Overlapping pair projectors on an open chain of four sites

Each site has d states, and Pᵢⱼ projects two sites on the pair state (i,j) = Σₖ|kk⟩/√d. Enclose the lowest eigenvalue E₀ of
  (a) H = −P₁₂ − 2P₂₃ − P₃₄, with d = 5
  (b) H = −4P₁₂ − 3P₂₃ − 4P₃₄, with d = 4
  (c) H = −3P₁₂ − 4P₂₃ − 2P₃₄, with d = 5
  (d) H = −P₁₂ − P₂₃ − P₃₄, with d = 4

Bounds, including intermediate ones, are rounded outwards (lower ones down, upper ones up). Percentages come from the rounded numbers as printed.

(a) Giving each term its own lowest eigenvalue, E₀ ≥ −4. Two projectors that share a site obey PP′P = P/d², so their ranges overlap by 1/d. Divide each bond's coupling into weights w for its two ends. Around one site, Σ wP is then at most the top eigenvalue of the Gram matrix with diagonal w and other entries √(ww′)/d. That matrix is diagonal plus rank one, so a number λ, no less than any w, is at least that eigenvalue if Σ w/(dλ − (d − 1)w) ≤ 1. Split −H into the left sides of
  P₁₂ + P₂₃ ≤ 1.2, as 1/2 + 1/2 = 1
  P₂₃ + P₃₄ ≤ 1.2, as 1/2 + 1/2 = 1
So E₀ ≥ −12/5 = −2.4.

For an upper bound, take a + b with a = (1,2)(3,4), b = (1,4)(2,3). Two such products, drawn together, form loops, and overlap by d^(loops − pairs). Pᵢⱼ multiplies that by 1 if i and j are an odd number of steps apart on a loop, by 1/d if an even number, and by 1/d² if on different loops. So
  ⟨a|H|a⟩ = −(2 + 2/25) = −52/25
  ⟨a|b⟩ = 1/5, ⟨a|H|b⟩ = −(1/5)(4) = −4/5
  ⟨b|H|b⟩ = −(2 + 2/25) = −52/25
and ⟨H⟩ = [−52/25 + 2·(−4/5) − 52/25]/[1 + 2·(1/5) + 1] = −12/5 = −2.4. The bounds meet, so E₀ = −12/5 = −2.4.

(b) Term by term, E₀ ≥ −11. Split −H into the left sides of
  4P₁₂ + (3/2)P₂₃ ≤ 4.15, as 4/4.6 + 1.5/12.1 ≤ 0.9936
  (3/2)P₂₃ + 4P₃₄ ≤ 4.15, as 1.5/12.1 + 4/4.6 ≤ 0.9936
So E₀ ≥ −83/10 = −8.3.

For an upper bound, take 4a + b with a = (1,2)(3,4), b = (1,4)(2,3). So
  ⟨a|H|a⟩ = −(8 + 3/16) = −131/16
  ⟨a|b⟩ = 1/4, ⟨a|H|b⟩ = −(1/4)(11) = −11/4
  ⟨b|H|b⟩ = −(3 + 8/16) = −7/2
and ⟨H⟩ = [16·(−131/16) + 8·(−11/4) − 7/2]/[16 + 8·(1/4) + 1] = −313/38 ≤ −8.2368.

Hence −8.3 ≤ E₀ ≤ −8.2368, a gap of 0.84% of the trial energy's depth below the spectrum's mean (at −11/16). Numerically (uncertified) E₀ ≈ −8.2839, so the upper bound has 75% of the slack.

(c) Term by term, E₀ ≥ −9. Split −H into the left sides of
  3P₁₂ + (5/2)P₂₃ ≤ 3.36, as 3/4.8 + 2.5/6.8 ≤ 0.9927
  (3/2)P₂₃ + 2P₃₄ ≤ 2.18, as 1.5/4.9 + 2/2.9 ≤ 0.9958
So E₀ ≥ −5.54.

For an upper bound, take 2a + b with a = (1,2)(3,4), b = (1,4)(2,3). So
  ⟨a|H|a⟩ = −(5 + 4/25) = −129/25
  ⟨a|b⟩ = 1/5, ⟨a|H|b⟩ = −(1/5)(9) = −9/5
  ⟨b|H|b⟩ = −(4 + 5/25) = −21/5
and ⟨H⟩ = [4·(−129/25) + 4·(−9/5) − 21/5]/[4 + 4·(1/5) + 1] = −801/145 ≤ −5.5241.

Hence −5.54 ≤ E₀ ≤ −5.5241, a gap of 0.31% of the trial energy's depth below the spectrum's mean (at −9/25). Numerically E₀ ≈ −5.5247, so the lower bound has 96% of the slack.

(d) Term by term, E₀ ≥ −3. Split −H into the left sides of
  P₁₂ + (1/2)P₂₃ ≤ 1.06, as 1/1.24 + 0.5/2.74 ≤ 0.9890
  (1/2)P₂₃ + P₃₄ ≤ 1.06, as 0.5/2.74 + 1/1.24 ≤ 0.9890
So E₀ ≥ −2.12.

For an upper bound, take 4a + b with a = (1,2)(3,4), b = (1,4)(2,3). So
  ⟨a|H|a⟩ = −(2 + 1/16) = −33/16
  ⟨a|b⟩ = 1/4, ⟨a|H|b⟩ = −(1/4)(3) = −3/4
  ⟨b|H|b⟩ = −(1 + 2/16) = −9/8
and ⟨H⟩ = [16·(−33/16) + 8·(−3/4) − 9/8]/[16 + 8·(1/4) + 1] = −321/152 ≤ −2.1118.

Hence −2.12 ≤ E₀ ≤ −2.1118, a gap of 0.43% of the trial energy's depth below the spectrum's mean (at −3/16). Numerically E₀ ≈ −2.11237, so the lower bound has 93% of the slack.